CO¹³⁺ at a bond length of 0.1: a two-sided bound from Temple's inequality, and the terms that raise the lower bound

An electron moves around two fixed nuclei on the z axis: A, of charge 8, at z = −0.05, and B, of charge 6, at z = 0.05. Its distances are a from A and b from B. E is the ground-state energy. In atomic units, without the constant Coulomb energy between A and B,
  H = −∇²/2 + V, with V = −8/a − 6/b.
The task is to bound E from both sides, without a basis set. Proved bounds are rounded outwards at each step, starting from unrounded values. The window and the final percentages come from the printed energies, and a number after “at most” is rounded up.

The configurations are |a − b| ≤ 0.1 ≤ a + b. Let c = (a² + b² − 0.01)/(2ab), the cosine of the angle between the directions to A and B. The lowest state is unique and has no nodes, so it is a function of a and b. With Δ = ∇²,
  |∇a|² = 1, |∇b|² = 1, ∇a·∇b = c, Δa = 2/a, Δb = 2/b.

Let E₁ be the next level among states of this form, or the start of their continuum if there is none. On these states (H − E)(H − E₁) ≥ 0, as no level lies between. For a trial state with mean ⟨H⟩ < E₁ and variance σ² = ⟨H²⟩ − ⟨H⟩², that gives
  ⟨H⟩ − σ²/(E₁ − ⟨H⟩) ≤ E ≤ ⟨H⟩ (Temple's inequality).
E₁ may be replaced by a proved lower bound that is still above ⟨H⟩, but not by a variational estimate, which is too high. So first bound E₁ from below.

Give the nuclei shares κ₁ and κ₂ of the kinetic energy, with κ₁ + κ₂ = 1. The two parts are hydrogen-like, with levels −32/(κ₁n²) and −18/(κ₂n²) for n ≥ 1. At the best split, these add up to −(8/n₁ + 6/n₂)²/2. By Weyl's inequality, n₁ = n₂ = 1 bounds the lowest level, and n₁ = 2, n₂ = 1 the second. This proves E₁ ≥ −50.

That argument ignores how much the two nuclei's lowest orbitals overlap. The Birman–Schwinger principle uses it. Let T = (k² − ∇²)/2. The eigenvalues of T⁻¹(1/a) are 1/(kn) for n ≥ 1, and the largest belongs to the Sturmian exp(−ka). So in the inner product ⟨f|T|g⟩,
  kT⁻¹(8/a + 6/b) ≤ 7 + (8Π₁ + 6Π₂)/2,
where Π₁ and Π₂ project on the two nuclei's Sturmians. Their overlap is O = (1 + w) exp(−w), with w = 0.1k, so the second largest eigenvalue of 8Π₁ + 6Π₂ is Λ = 7 − √(1 + 48O²). At most one level lies below −k²/2 if 7 + Λ/2 ≤ k. Iterate, working from unrounded values and rounding k up:
  k | O | Λ | 7 + Λ/2
  10 | 0.7358 | 1.8054 | 7.9027
  7.91 | 0.8120 | 1.2860 | 7.6430
  7.65 | 0.8213 | 1.2226 | 7.6113
  7.62 | 0.8224 | 1.2153 | 7.6076
  7.61 | 0.8227 | 1.2129 | 7.6064
The condition holds at k = 7.61, which proves E₁ ≥ −29.0.

The better of these is E₁ ≥ −29. Now take ψ = P exp(−S). For any function g,
  H(g exp(−S)) = (Wg + ∇S·∇g − Δg/2) exp(−S), with W = V + ΔS/2 − |∇S|²/2.
The variance is the mean square of Hψ/ψ − ⟨H⟩, the deviation of the local energy. Each round shows how much of it lies in a few regions, but chooses its term by scanning a fixed list of 15 terms for P and 3 for S. A constant in a denominator is tried at two values, and the better is used. Terms are ranked by the lower bound that they give. The best term, one of the next four, the one with the lowest ⟨H⟩ and a few drawn at random are shortlisted and optimized more thoroughly, and the best of them is kept. A large variational calculation, which is no part of the proof, is done first to set the regions and the constants, to measure gains and to judge when to stop.
The tables below are only computed. Those of the shortlists use unrounded values, and leave out near-ties with the best. For each state that is kept, P is optimized again after S is rounded, and ⟨H⟩ and σ² are enclosed by quadrature with rigorous error bounds.

Start with S = 7.2a + 5b and P = 1. The local energy is
  W = −0.8/a − 1/b − 38.42 − 36c,
so its mean and variance follow from those of its terms, which are shown rounded:
  term | mean | covariances with the terms so far
  1/a | 10.3782 | 89.35
  1/b | 9.5766 | 10.27, 67.26
  c | 0.63564 | −1.836, −1.698, 0.1586
Then ⟨H⟩ ≈ −79.182 and σ² ≤ 119. Temple's correction is at most 119/50.1 ≤ 2.38, which proves −81.57 ≤ E ≤ −79.18.

Round 1. Of four regions, which may overlap, those with the most variance are:
  region | probability | share of σ² | mean deviation there
  a < 0.05 | 8% | 37% | within ±0.5
  b < 0.05 | 6% | 35% | −2
  c < 0 | 9% | 45% | 18
With S = αa + βb, some shortlisted terms for P have these values of ∇S·∇g − Δg/2:
  g = 1/(0.05 + a): 1/(a(0.05 + a)²) − α/(0.05 + a)² − βc/(0.05 + a)² − 1/(0.05 + a)³
  g = (a − b)²: −2(a − b)/a + 2(a − b)/b + 2(c − 1) + 2α(1 − c)(a − b) + 2β(a − b)(c − 1)
With all the parameters optimized again for each shortlisted term:
  term | its coefficient | ⟨H⟩ | σ² | lower bound
  1/(0.05 + a) in P | 0.0065 | −79.0670 | 90.0 | −80.86
  (a − b)³ in S | no gain (meaning under about 1% of what is left to gain)
  (a − b)⁴ in S | −340 | −79.2631 | 42.7 | −80.112
  (a − b)² in S | −6.3 | −79.2776 | 6.14 | −79.400
  (a − b)² in P | 6.5 | −79.2779 | 6.06 | −79.398
Keep (a − b)² in P. Rounded, S = 6.86a + 4.8b and P = 1 + 6.5(a − b)².
Then ⟨H⟩ ≈ −79.2786 and σ² ≤ 6.03. Temple's correction is at most 6.03/50.2 ≤ 0.121, which proves −79.400 ≤ E ≤ −79.278.

Round 2. Of four regions, which may overlap, those with the most variance are:
  region | probability | share of σ² | mean deviation there
  a < 0.05 | 7% | 12% | −1.7
  b < 0.05 | 6% | 11% | −0.4
  a > 0.25 | 9% | 31% | 4.4
With S = αa + βb, some shortlisted terms for P have these values of ∇S·∇g − Δg/2:
  g = (a + b)²: −2(a + b)/a − 2(a + b)/b − 2(1 + c) + 2α(1 + c)(a + b) + 2β(1 + c)(a + b)
  g = 1/(a + b): 1/(a(a + b)²) + 1/(b(a + b)²) − α(1 + c)/(a + b)² − β(1 + c)/(a + b)² − 2(1 + c)/(a + b)³
  g = (a + b)³: −3(a + b)²/a − 3(a + b)²/b − 6(1 + c)(a + b) + 3α(1 + c)(a + b)² + 3β(1 + c)(a + b)²
  g = a: −1/a + α + βc
With all the parameters optimized again for each shortlisted term:
  term | its coefficient | ⟨H⟩ | σ² | lower bound
  (a + b)² in P | −0.51 | −79.31599 | 2.16 | −79.3590
  1/(a + b) in P | −0.0030 | −79.32675 | 1.16 | −79.3498
  (a − b)/(a + b) in P | no gain
  (a + b)³ in P | −0.40 | −79.31876 | 3.36 | −79.3854
  a in P | −1.4 | −79.31601 | 2.90 | −79.3737
Keep 1/(a + b) in P. Rounded, S = 7.02a + 4.95b and P = 1 + 6.5(a − b)² − 0.003/(a + b).
Then ⟨H⟩ ≈ −79.32721 and σ² ≤ 1.14. Temple's correction is at most 1.14/50.3 ≤ 0.0227, which proves −79.3500 ≤ E ≤ −79.3272.

Round 3. Of four regions, which may overlap, those with the most variance are:
  region | probability | share of σ² | mean deviation there
  b < 0.05 | 6% | 14% | 0.6
  a > 0.25 | 8% | 38% | 2.2
  c < 0 | 8% | 12% | 0.1
With S = αa + βb, some shortlisted terms for P have these values of ∇S·∇g − Δg/2:
  g = (a − b)⁶: −6(a − b)⁵/a + 6(a − b)⁵/b + 30(a − b)⁴(c − 1) + 6α(1 − c)(a − b)⁵ + 6β(a − b)⁵(c − 1)
  g = ab: −a/b − b/a − c + αb + βa + αac + βbc
  g = 1/(0.3 + a): 1/(a(0.3 + a)²) − α/(0.3 + a)² − βc/(0.3 + a)² − 1/(0.3 + a)³
  g = a²: −3 + 2αa + 2βac
With all the parameters optimized again for each shortlisted term:
  term | its coefficient | ⟨H⟩ | σ² | lower bound
  (a − b)⁶ in P | 700 | −79.32685 | 1.13 | −79.3492
  ab in P | −1.2 | −79.33495 | 0.411 | −79.3431
  1/(0.3 + a) in P | −0.028 | −79.33138 | 0.840 | −79.3481
  a² in P | −0.98 | −79.33324 | 0.535 | −79.3439
Keep ab in P. Rounded, S = 6.9a + 4.83b and P = 1 + 6.2(a − b)² − 0.0022/(a + b) − 1.13ab.
Then ⟨H⟩ ≈ −79.335346 and σ² ≤ 0.398. Temple's correction is at most 0.398/50.3 ≤ 0.00792, which proves −79.34327 ≤ E ≤ −79.33534.

Round 4. Of four regions, which may overlap, those with the most variance are:
  region | probability | share of σ² | mean deviation there
  b < 0.05 | 6% | 37% | 0.7
  a > 0.25 | 8% | 36% | −0.6
  c < 0 | 8% | 28% | 0.2
With S = αa + βb, some shortlisted terms for P have these values of ∇S·∇g − Δg/2:
  g = b: −1/b + β + αc
  g = b(a − b)²: −a²/b + 6a + 2b²/a − 9b − 2ac + 4bc + 2αab − 2αb² + βa² − 4βab + 3βb² + αa²c − 4αabc + 3αb²c + 2βabc − 2βb²c
  g = b²: −3 + 2βb + 2αbc
With all the parameters optimized again for each shortlisted term:
  term | its coefficient | ⟨H⟩ | σ² | lower bound
  (a − b)/(a + b) in P | no gain
  (a − b)³ in S | −2.1 | −79.335065 | 0.280 | −79.34063
  a in P | −0.44 | −79.334448 | 0.375 | −79.34189
  b in P | 0.65 | −79.335580 | 0.238 | −79.34031
  (a + b)³ in P | 0.33 | −79.337130 | 0.230 | −79.34169
  b(a − b)² in P | −3.8 | −79.334734 | 0.313 | −79.34095
  b² in P | 0.29 | −79.334879 | 0.408 | −79.34299
Keep b in P, although (a + b)³ in P gives a lower ⟨H⟩. Rounded, S = 6.87a + 5.4b and P = 1 + 6.45(a − b)² − 0.0019/(a + b) − 1.45ab + 0.65b.
Then ⟨H⟩ ≈ −79.335555 and σ² ≤ 0.240. Temple's correction is at most 0.240/50.3 ≤ 0.00478, which proves −79.34034 ≤ E ≤ −79.33555.

Round 5. Of four regions, which may overlap, those with the most variance are:
  region | probability | share of σ² | mean deviation there
  b < 0.05 | 6% | 13% | 0.27
  a > 0.25 | 8% | 53% | −0.8
  c < 0 | 8% | 14% | 0.12
With all the parameters optimized again for each shortlisted term:
  term | its coefficient | ⟨H⟩ | σ² | lower bound
  (a − b)⁶ in P | 660 | −79.335583 | 0.216 | −79.33987
  (a + b)³ in P | 0.38 | −79.337303 | 0.0877 | −79.33905
  a² in P | −0.35 | −79.335644 | 0.227 | −79.34015
Keep (a + b)³ in P. Rounded, S = 6.77a + 5.3b and P = 1 + 6.13(a − b)² − 0.0013/(a + b) − 2.8ab + 0.656b + 0.39(a + b)³.
Then ⟨H⟩ ≈ −79.337184 and σ² ≤ 0.0947. Temple's correction is at most 0.0947/50.3 ≤ 0.00189, which proves −79.33908 ≤ E ≤ −79.33718.

Round 6. Of four regions, which may overlap, those with the most variance are:
  region | probability | share of σ² | mean deviation there
  a < 0.05 | 8% | 21% | −0.13
  a > 0.25 | 8% | 34% | 0.11
  c < 0 | 8% | 22% | −0.01
With S = αa + βb, some shortlisted terms for P have these values of ∇S·∇g − Δg/2:
  g = (a − b)⁴: −4(a − b)³/a + 4(a − b)³/b + 12(a − b)²(c − 1) + 4α(1 − c)(a − b)³ + 4β(a − b)³(c − 1)
With all the parameters optimized again for each shortlisted term:
  term | its coefficient | ⟨H⟩ | σ² | lower bound
  (a − b)/(a + b) in P | 0.0013 | −79.337376 | 0.0791 | −79.33895
  b(a − b)² in P | no gain
  (a − b)⁴ in P | 12 | −79.337292 | 0.0633 | −79.33855
  a² in P | −0.26 | −79.337282 | 0.0841 | −79.33895
  (a − b)³ in S | −0.89 | −79.337399 | 0.0770 | −79.33893
Keep (a − b)⁴ in P, although (a − b)³ in S gives a lower ⟨H⟩. Rounded, S = 6.77a + 5.3b and P = 1 + 6(a − b)² − 0.00136/(a + b) − 2.8ab + 0.655b + 0.39(a + b)³ + 12(a − b)⁴.
Then ⟨H⟩ ≈ −79.337179 and σ² ≤ 0.0697. Temple's correction is at most 0.0697/50.3 ≤ 0.00139, which proves −79.33857 ≤ E ≤ −79.33717.
Only six rounds were planned, so stop here.

The best of these bounds are −79.33857 ≤ E ≤ −79.33718. The window is 0.0014 wide, at most 1.8×10⁻⁵ of the binding energy below the continuum at 0. The large variational calculation gives E ≈ −79.33780 and E₁ ≤ −25.5 (computed). So 55% of the window lies below E, and a better bound on E₁ could cut Temple's correction by at most 7%.